Envelope bounds from Coulomb and oscillator tangents

(a) A particle in three dimensions has H = −∇² + V with V = r/2 − 2/(r + 1) + ln(r + 1)/2 (ħ²/2m = 1). E(n, ℓ) is the level with n radial nodes and angular momentum ℓ. Enclose E(0, 0), E(0, 8) and E(2, 1).
(b) As in (a), with V = r/2 − 2/(r + 2) + ln(r + 2)/2.

Bounds are rounded outwards (lower ones down, upper ones up). Percentage gaps come from the rounded numbers as printed.

(a) Here V′ = 1/2 + 1/(2(r + 1)) + 2/(r + 1)², and
  (r²V′)′ = r + 4r/(r + 1)³ + r(r + 2)/(2(r + 1)²) ≥ 0
  (V′/r)′ = −1/(2r²) − 2(3r + 1)/(r²(r + 1)³) − (2r + 1)/(2r²(r + 1)²) ≤ 0
So V is convex in −1/r and concave in r². It lies above each tangent A − Z/r, with levels A − Z²/(2n + 2ℓ + 2)², and below each tangent B + ω²r², with levels B + ω(4n + 2ℓ + 3).

E(0, 0). The best Coulomb contact solves r³V′ = 2, near r = 1.21. At r = 5/4, Z = r²V′ = 4525/2592 and A = V + rV′ = 367/324 + ln(9/4)/2, so E ≥ 367/324 + ln(9/4)/2 − (4525/5184)² > 0.77. For the oscillator r³V′ = 9/2 near 1.67. At r = 3/2, ω² = V′/(2r) = 17/50 and B = V − rV′/2 = ln(5/2)/2 − 163/200, so E ≤ ln(5/2)/2 − 163/200 + 3√(17/50) < 1.40.

E(0, 8). The best Coulomb contact solves r³V′ = 162, near r = 6.45. At r = 13/2, Z = r²V′ = 45799/1800 and A = V + rV′ = 1552/225 + ln(15/2)/2, so E ≥ 1552/225 + ln(15/2)/2 − (45799/32400)² > 5.90. For the oscillator r³V′ = 361/2 near 6.71. At r = 7, ω² = V′/(2r) = 19/448 and B = V − rV′/2 = 75/64 + (1/2) ln 8, so E ≤ 75/64 + (1/2) ln 8 + 19√(19/448) < 6.13.

E(2, 1). The best Coulomb contact solves r³V′ = 32, near r = 3.57. At r = 7/2, Z = r²V′ = 5635/648 and A = V + rV′ = 307/81 + ln(9/2)/2, so E ≥ 307/81 + ln(9/2)/2 − (5635/5184)² > 3.36. For the oscillator r³V′ = 169/2 near 5.10. At r = 5, ω² = V′/(2r) = 23/360 and B = V − rV′/2 = 41/72 + (1/2) ln 6, so E ≤ 41/72 + (1/2) ln 6 + 13√(23/360) < 4.76.

The bounds, and their gap as a share of the state's kinetic energy, are
level | lower | upper | numerical (uncertified) | kinetic energy (uncertified) | gap
E(0, 0) | 0.77 | 1.40 | 1.166 | 0.767 | 82%
E(0, 8) | 5.90 | 6.13 | 6.053 | 1.99 | 12%
E(2, 1) | 3.36 | 4.76 | 4.356 | 1.55 | 90%

(b) Here V′ = 1/2 + 1/(2(r + 2)) + 2/(r + 2)², and
  (r²V′)′ = r + 8r/(r + 2)³ + r(r + 4)/(2(r + 2)²) ≥ 0
  (V′/r)′ = −1/(2r²) − 2(3r + 2)/(r²(r + 2)³) − (r + 1)/(r²(r + 2)²) ≤ 0
So V is convex in −1/r and concave in r².

E(0, 0). The best Coulomb contact solves r³V′ = 2, near r = 1.34. At r = 4/3, Z = r²V′ = 332/225 and A = V + rV′ = 88/75 + ln(10/3)/2, so E ≥ 88/75 + ln(10/3)/2 − (166/225)² > 1.23. For the oscillator r³V′ = 9/2 near 1.80. At r = 2, ω² = V′/(2r) = 3/16 and B = V − rV′/2 = (1/2) ln 4 − 1/4, so E ≤ (1/2) ln 4 − 1/4 + 3√(3/16) < 1.75.

E(0, 8). The best Coulomb contact solves r³V′ = 162, near r = 6.51. At r = 13/2, Z = r²V′ = 57291/2312 and A = V + rV′ = 1973/289 + ln(17/2)/2, so E ≥ 1973/289 + ln(17/2)/2 − (19097/13872)² > 6.00. For the oscillator r³V′ = 361/2 near 6.76. At r = 7, ω² = V′/(2r) = 47/1134 and B = V − rV′/2 = 101/81 + (1/2) ln 9, so E ≤ 101/81 + (1/2) ln 9 + 19√(47/1134) < 6.22.

E(2, 1). The best Coulomb contact solves r³V′ = 32, near r = 3.66. At r = 4, Z = r²V′ = 92/9 and A = V + rV′ = 38/9 + (1/2) ln 6, so E ≥ 38/9 + (1/2) ln 6 − (23/18)² > 3.48. For the oscillator r³V′ = 169/2 near 5.18. At r = 5, ω² = V′/(2r) = 3/49 and B = V − rV′/2 = 67/98 + (1/2) ln 7, so E ≤ 67/98 + (1/2) ln 7 + 13√(3/49) < 4.88.

The bounds, and their gap as a share of the state's kinetic energy, are
level | lower | upper | numerical (uncertified) | kinetic energy (uncertified) | gap
E(0, 0) | 1.23 | 1.75 | 1.586 | 0.652 | 80%
E(0, 8) | 6.00 | 6.22 | 6.148 | 1.96 | 11%
E(2, 1) | 3.48 | 4.88 | 4.533 | 1.49 | 94%